A spin-6 Bose gas with collision energies 2, 0, 2, 6, 4, 6, 7: bounds for all particle numbers

N bosons of spin f = 6 share one spatial mode, so each has 13 states. With n_F the number of pairs of total spin F = 0, 2, 4, 6, 8, 10, 12,
H = 2 n₀ + 2 n₄ + 6 n₆ + 4 n₈ + 6 n₁₀ + 7 n₁₂.
Bound the ground-state energy E_N for every N, and the energy per pair e = lim 2E_N/N².

Bounds are rounded outwards (lower ones down, upper ones up), and the certificate's constant and x_F terms down. Gaps and percentages come from the printed numbers.

The energy per pair is linear in the fractions x_F of pairs with each F, and any condensate bounds it from above. In one Zeeman state the x_F are squared Clebsch–Gordan coefficients, and the energies are about 7 for |6⟩, 6.522 for |5⟩, 5.733 for |4⟩, 5.999 for |3⟩, 5.235 for |2⟩, 4.713 for |1⟩ and 4.748 for |0⟩. The lowest has x = (0, 21/143, 280/2431, 420/3553, 360/2717, 16170/96577, 2376/7429). Among all superpositions of two Zeeman states, the following have the two lowest interior minima. The state √p |6⟩ + √(1 − p) |−6⟩ has at most 7 p² + 7 (1 − p)² + 2.6378 p(1 − p), which is at most 4.160 at p = 1/2. The state √p |1⟩ + √(1 − p) |−1⟩ has at most 4.7130 p² + 4.7130 (1 − p)² + 8.6873 p(1 − p), which is at most 4.529 at p = 1/2. A search over all 13 amplitudes finds nothing below the best of these, so e ≤ 4.160, with x ≈ (0.07692, 0.24176, 0.14399, 0.03406, 0.00318, 0.00009, 0.50000).

For k = 1, …, 12, the rank-k multipole's square, N + 2 Σ R_k(F) n_F with the 6j symbol R_k(F) = 13{6 6 F; 6 6 k}, isn't negative. So G_k = Σ R_k(F) x_F ≥ −1/(N − 1), which tends to 0. Minimizing over the x_F under such conditions bounds e from below. Start from e ≥ 0 at x₂ = 1, and each time impose the violated one that gains most. Only the closest runners-up are named, and bounds come from the unrounded minima.
1. G₁ = (−42 x₀ − 39 x₂ − 32 x₄ − 21 x₆ − 6 x₈ + 13 x₁₀ + 36 x₁₂)/42 is −13/14 there. Imposing G₁ ≥ 0 gives e ≥ 3.640, at x₂ = 12/25 and x₁₂ = 13/25. In its place, G₃ (which was −0.60) would give 1.812, G₈ (which was −0.48) would give 0.649 and G₁₀ (which was −0.36) would give 0.526.
2. G₈ = (49742 x₀ − 23902 x₂ + 17461 x₄ − 16485 x₆ + 18657 x₈ + 6193 x₁₀ + 121 x₁₂)/49742 is −0.229 there. Imposing G₈ ≥ 0 gives e ≥ 3.968, at x₂ ≈ 0.280, x₈ ≈ 0.357 and x₁₂ ≈ 0.363. In its place, G₁₀ (which was −0.17) would give 3.924, G₃ (which was −0.082) would give 3.835 and G₆ (which was −0.048) would give 3.735.
3. G₅ = (−5236 x₀ − 578 x₂ + 2320 x₄ − 903 x₆ − 930 x₈ + 1749 x₁₀ + 484 x₁₂)/5236 is −0.061 there. Imposing G₅ ≥ 0 gives e ≥ 3.986, at x₂ ≈ 0.262, x₄ ≈ 0.084, x₈ ≈ 0.254 and x₁₂ ≈ 0.400. In its place, G₁₀ (which was −0.056) would give 3.980.
4. G₁₀ = (624036 x₀ − 222870 x₂ − 20976 x₄ + 254541 x₆ + 77694 x₈ + 4981 x₁₀ + 36 x₁₂)/624036 is −0.065 there. Imposing G₁₀ ≥ 0 gives e ≥ 4.062, at x₀ ≈ 0.091, x₂ ≈ 0.240, x₄ ≈ 0.160 and x₁₂ ≈ 0.509. In its place, G₆ (which was −0.13) would give 4.006.
5. G₃ = (−308 x₀ − 184 x₂ + 19 x₄ + 140 x₆ + 58 x₈ − 132 x₁₀ + 121 x₁₂)/308 is −0.025 there. Imposing G₃ ≥ 0 gives e ≥ 4.083, at x₀ ≈ 0.077, x₂ ≈ 0.223, x₄ ≈ 0.155, x₈ ≈ 0.065 and x₁₂ ≈ 0.480. In its place, G₉ (which was −0.027) would give 4.083.
All 12 now hold. As Σ x_F = 1,
2 x₀ + 2 x₄ + 6 x₆ + 4 x₈ + 6 x₁₀ + 7 x₁₂ ≥ 4.0828 + 2.977 G₁ + 0.4695 G₅ + 2.18 G₁₀ + 0.817 G₃ + 2.226 x₆ + 1.1716 x₁₀,
so for every N, 4.0828 N(N − 1) − 6.4435 N ≤ 2E_N ≤ 4.160 N(N − 1). This certificate is rounded. The unrounded one, which isn't printed, proves the stronger 4.083.

Unrounded, the best condensate has, for k ≤ 8, G₁ = 0, G₂ ≈ 0.63, G₃ = 0, G₄ ≈ 0.21, G₅ = 0, G₆ ≈ 0.034, G₇ = 0, G₈ ≈ 0.0024. With its energy rounded up to 4.160, the excess of 0.0772 over 4.0828 comes from the certificate's terms (multiplier times value in the unrounded state), led by 2.226·0.0341 for x₆ (98%). The other 2% is rounding and smaller terms.

Any q of the bosons have at least the q-particle ground energy, so that energy per pair also bounds e. It can be taken for the plain H, or after subtracting the best multiples of the G_k.
q | levels | e ≥, plain | e ≥, with G_k | gap | time
2 | 7 | 0.000 | 4.083 | 7.9% | 2 ms
3 | 25 | 2.600 | 4.106 | 5.6% | 0.2 s
4 | 86 | 2.600 | 4.121 | 4.0% | 0.6 s
6 | 676 | 3.301 | 4.141 | 2.0% | 3 s
Gaps are shares of 467/91 − 4.160, the gain over the mean pair energy. So 4.141 ≤ e ≤ 4.160, with the lower bound from the row q = 6, whose own certificate isn't printed. With the energy capped at that upper bound, the linear program proves that the optimal condensate has 0.062 ≤ x₀ and a spin per boson, √(42 G₁), of at most 0.98.

At finite N, the bounds on E_N are:
N | ≥ (same certificate) | ≥ (linear program at this N) | ≤ (diagonalization) | ≤ (condensate)
4 | 11.6 | 14.0 | 15.7 | 25.0
5 | 24.7 | 27.2 | 32.7 | 41.6
6 | 41.9 | 44.6 | 49.6 | 62.4
8 | 88.5 | 91.2 | 99.1 | 116.5
9 | 117.9 | 120.5 | 132.3 | 149.8